Casimir inequalities for a spin-(½, ½, 1, 1) Heisenberg strip with four sites and one hexagon per cell

Each cell n ∈ ℤ has spins aₙ, bₙ, cₙ and dₙ of lengths ½, ½, 1 and 1 (ħ = 1), and

H = Σₙ [aₙ·bₙ − 2 (aₙ·cₙ + dₙ·aₙ₊₁ + cₙ·dₙ) + bₙ·bₙ₊₁].

Bound the ground-state energy per cell, e, in exact rationals by adding angular momenta.

Bounds and percentage ranges are rounded outwards (lower ends down, upper ends up). The gap and percentages come from the printed bounds.

Averaged over n, let x = ⟨aₙ·bₙ⟩, y = ⟨aₙ·cₙ + dₙ·aₙ₊₁⟩/2, z = ⟨bₙ·bₙ₊₁⟩ and u = ⟨cₙ·dₙ⟩, so that e = x − 4y + z − 2u. A block here is two groups of spins, with one coupling inside each and one between them. The pairs in a group of total length A add up to [A(A + 1) − Σs(s + 1)]/2, and groups of lengths A ≥ B have a scalar product in [−B(A + 1), AB]. A block's lowest level, averaged over its images under the lattice's symmetries, is a linear inequality on the means, and a linear program combines these.

Single bonds give x ≥ −3/4, y ≤ 1/2, z ≥ −3/4 and u ≤ 1, so e ≥ −3/4 − 2 − 3/4 − 2 = −11/2 = −5.5.

Blocks of three spins:
- b₂·(b₁ + a₂) ≥ −½×(1 + 1), so x + z ≥ −1 (the last optimum had −3/2).
Then e = (x + z) − 4y − 2u ≥ −1 − 2 − 2 = −5. An optimal point is x = −3/4, y = 1/2, z = −1/4, u = 1. Such blocks of four, five or six gain nothing in x, y, z and u alone.

Bring in the uncoupled p = ⟨aₙ·dₙ + cₙ·aₙ₊₁⟩/2, q = ⟨aₙ·bₙ₊₁ + bₙ·aₙ₊₁⟩/2 and r = ⟨aₙ·aₙ₊₁⟩, which must cancel in the end:
- b₂·(b₁ + a₂ + b₃) ≥ −½×(3/2 + 1), so x + 2z ≥ −5/4.
- (b₁ + a₂ + b₂)² ≥ 3/4 (spin ½ or more) puts its three pairs' sum at or above (3/4 − 3×3/4)/2, so x + z + q ≥ −3/4.
- With a₁ + b₁ of length 0 or 1, −2 a₂·(a₁ + b₁) + a₁·b₁ is at least 0 − 3/4 = −3/4 or −1 + 1/4 = −3/4, so x − 2q − 2r ≥ −3/4.
- With c₁ + a₂ of length ½ or 3/2, −3 d₁·(c₁ + a₂) + 2 c₁·a₂ is at least −3/2 − 2 = −7/2 or −9/2 + 1 = −7/2, so −3y − 3u + 2p ≥ −7/2.
- With a₁ + a₂ of length 0 or 1, −c₁·(a₁ + a₂) + a₁·a₂ is at least 0 − 3/4 = −3/4 or −1 + 1/4 = −3/4, so −y − p + r ≥ −3/4.
Then e = (1/4)(x + 2z) + (1/2)(x + z + q) + (1/4)(x − 2q − 2r) − (11/4)y + (1/4)(−3y − 3u + 2p) + (1/2)(−y − p + r) − (5/4)u ≥ −5/16 − 3/8 − 3/16 − 11/8 − 7/8 − 3/8 − 5/4 = −19/4 = −4.75. An optimal point is x = −1/4, y = 1/2, z = −1/2, u = 1, p = 1/2, q = 0, r = 1/4.

All two-group blocks of up to six among nine consecutive spins (ordered a₁, b₁, c₁, d₁, a₂, …), with 21 unknowns, give e ≥ −4.6729 from 18 inequalities, a separate certificate that is not printed. The uncoupled p, q and r were picked with hindsight, by trying subsets of the means in this program's certificate.

From above, take products of blocks in which two groups at full length are coupled to their least total spin. The projection theorem gives the moments, and a bond between blocks has their product. Periods of 1 and 2 cells were searched.
- Single spins, repeated every two cells: point a₁, b₁, c₁, d₁, a₂, c₂, d₂ up and b₂ down. Then x = (1/4 − 1/4)/2 = 0, y = 1/2, z = −1/4 and u = 1, so e ≤ −17/4 = −4.25.
- Pairs, repeated every two cells: couple b₁ with b₂ to a singlet, so that ⟨b₁·b₂⟩ = −3/4; point a₁, c₁, d₁, a₂, c₂, d₂ up. Then x = 0, y = 1/2, z = (−3/4 + 0)/2 = −3/8 and u = 1, so e ≤ −35/8 = −4.375.
- Up to five spins: nothing lower was found.

Numerically, locally translation-invariant density matrices on 9 spins certify e ≥ −4.561 (1 s for the best cluster tried), and a matrix-product state of bond dimension 32 certifies e ≤ −4.495 (3 s). The gap between the rational bounds −4.6729 (from all two-group blocks) and −35/8 is 0.298, about 6.6% of |e| ≈ 4.495. By the numerical bounds, the rational lower bound's own error is 37 to 60% of that gap.

The matrix-product state has x = −0.1151, y = 0.4938, z = −0.4086, u = 0.9982, p = 0.4886, q = 0.0014 and r = 0.2348 (uncertified). Its excess over −19/4, which includes its own error, is the sum of each inequality's slack times its multiplier:

inequality | slack | multiplier | product
x + 2z ≥ −5/4 | 0.3177 | 1/4 | 0.0794
x + z + q ≥ −3/4 | 0.2277 | 1/2 | 0.1139
x − 2q − 2r ≥ −3/4 | 0.1625 | 1/4 | 0.0406
y ≤ 1/2 | 0.0062 | 11/4 | 0.0171
−3y − 3u + 2p ≥ −7/2 | 0.0012 | 1/4 | 0.0003
−y − p + r ≥ −3/4 | 0.0024 | 1/2 | 0.0012
u ≤ 1 | 0.0018 | 5/4 | 0.0023

These products, from the rounded means, add up to 0.2548.